Local energies for two electrons on a graph of five sites and five bonds

The bonds ⟨ij⟩ are 1–2, 2–3, 2–4, 3–4, 4–5. An up and a down electron hop with amplitude −t, and have energy U on the same site and V on bonded sites. Enclose the lowest eigenvalue E₀ for
  (a) t = 1; U = 8; V = 0
  (b) t = 1; U = 12; V = −2

Bounds are rounded outwards (lower ones down, upper ones up). Percentages come from the rounded numbers as printed.

(a) Let ψ depend on the particles' sites, in the order named. No off-diagonal element is positive, so by Perron–Frobenius some ground state is nonnegative and has every symmetry. Up to the site permutation (1 5)(2 4), and exchanging the electrons, the amplitudes (with their weights) are ψ₁ on [1,1] (2), ψ₂ on [1,2] (4), ψ₃ on [1,3] (4), ψ₄ on [1,4] (4), ψ₅ on [1,5] (2), ψ₆ on [2,2] (2), ψ₇ on [2,3] (4), ψ₈ on [2,4] (2), ψ₉ on [3,3] (1). The weight w counts the configurations that share an amplitude. H is symmetric for the squared norm Σ wψ², and ⟨H⟩ = Σ wψ(Hψ)/Σ wψ². On the amplitudes, H acts as
  (Hψ)₁ = 8ψ₁ − 2ψ₂
  (Hψ)₂ = −ψ₁ − ψ₃ − ψ₄ − ψ₆
  (Hψ)₃ = −ψ₂ − ψ₄ − ψ₇
  (Hψ)₄ = −ψ₂ − ψ₃ − ψ₅ − ψ₈
  (Hψ)₅ = −2ψ₄
  (Hψ)₆ = −2ψ₂ + 8ψ₆ − 2ψ₇ − 2ψ₈
  (Hψ)₇ = −ψ₃ − ψ₆ − ψ₇ − ψ₈ − ψ₉
  (Hψ)₈ = −2ψ₄ − 2ψ₆ − 2ψ₇
  (Hψ)₉ = −4ψ₇ + 8ψ₉
The row sums are 6, −4, −3, −4, −2, 2, −5, −6, 4, so E₀ ≥ −6 (Gershgorin).

For any positive ψ, the lowest level is a weighted average of the entry-by-entry ratios Hψ/ψ, as the overlap of ψ with that nonnegative ground state shows. So the least ratio is a lower bound (Barta), while ⟨H⟩ is an upper bound. ψ = (1, 2, 2, 3, 2, 2, 3, 4, 1) gives Hψ = (4, −8, −8, −10, −6, −2, −12, −16, −4), with ratios of about 4, −4, −4, −3.33, −3, −1, −4, −4, −4. The least gives E₀ ≥ −4, and ⟨H⟩ = (8 − 64 − 64 − 120 − 24 − 8 − 144 − 128 − 4)/(2 + 16 + 16 + 36 + 8 + 8 + 36 + 32 + 1) = −548/155 ≤ −3.5354.

ψ = (2, 8, 9, 11, 6, 7, 14, 17, 5) gives Hψ = (0, −29, −33, −40, −22, −22, −52, −64, −16), with ratios of about 0, −3.625, −3.67, −3.64, −3.67, −3.14, −3.71, −3.76, −3.2. The least gives E₀ ≥ −64/17 ≥ −3.7648, and ⟨H⟩ = (−928 − 1188 − 1760 − 264 − 308 − 2912 − 2176 − 80)/(8 + 256 + 324 + 484 + 72 + 98 + 784 + 578 + 25) = −9616/2629 ≤ −3.6576.

Hence −3.7648 ≤ E₀ ≤ −3.6576, a gap of 2.9% of the trial energy's depth below the best unsymmetrized configuration (at 0). Numerically (uncertified) E₀ ≈ −3.6634, so the lower bound has 95% of the slack.

(b) Now
  (Hψ)₁ = 12ψ₁ − 2ψ₂
  (Hψ)₂ = −ψ₁ − 2ψ₂ − ψ₃ − ψ₄ − ψ₆
  (Hψ)₃ = −ψ₂ − ψ₄ − ψ₇
  (Hψ)₄ = −ψ₂ − ψ₃ − ψ₅ − ψ₈
  (Hψ)₅ = −2ψ₄
  (Hψ)₆ = −2ψ₂ + 12ψ₆ − 2ψ₇ − 2ψ₈
  (Hψ)₇ = −ψ₃ − ψ₆ − 3ψ₇ − ψ₈ − ψ₉
  (Hψ)₈ = −2ψ₄ − 2ψ₆ − 2ψ₇ − 2ψ₈
  (Hψ)₉ = −4ψ₇ + 12ψ₉
The row sums are 10, −6, −3, −4, −2, 6, −7, −8, 8, so E₀ ≥ −8.

ψ = (1, 2, 2, 2, 1, 2, 4, 5, 1) gives Hψ = (8, −11, −8, −10, −4, 2, −22, −26, −4), with ratios 8, −5.5, −4, −5, −4, 1, −5.5, −5.2, −4. The least gives E₀ ≥ −11/2 = −5.5, and ⟨H⟩ = (16 − 88 − 64 − 80 − 8 + 8 − 352 − 260 − 4)/(2 + 16 + 16 + 16 + 2 + 8 + 64 + 50 + 1) = −832/175 ≤ −4.7542.

ψ = (1, 7, 6, 7, 3, 5, 16, 18, 4) gives Hψ = (−2, −33, −30, −34, −14, −22, −81, −92, −16), with ratios of about −2, −4.71, −5, −4.86, −4.67, −4.4, −5.06, −5.11, −4. The least gives E₀ ≥ −46/9 ≥ −5.1112, and ⟨H⟩ = (−4 − 924 − 720 − 952 − 84 − 220 − 5184 − 3312 − 64)/(2 + 196 + 144 + 196 + 18 + 50 + 1024 + 648 + 16) = −5732/1147 ≤ −4.9973.

Hence −5.1112 ≤ E₀ ≤ −4.9973, a gap of 3.8% of the trial energy's depth below the best unsymmetrized configuration (at −2). Numerically E₀ ≈ −5.0054, so the lower bound has 93% of the slack.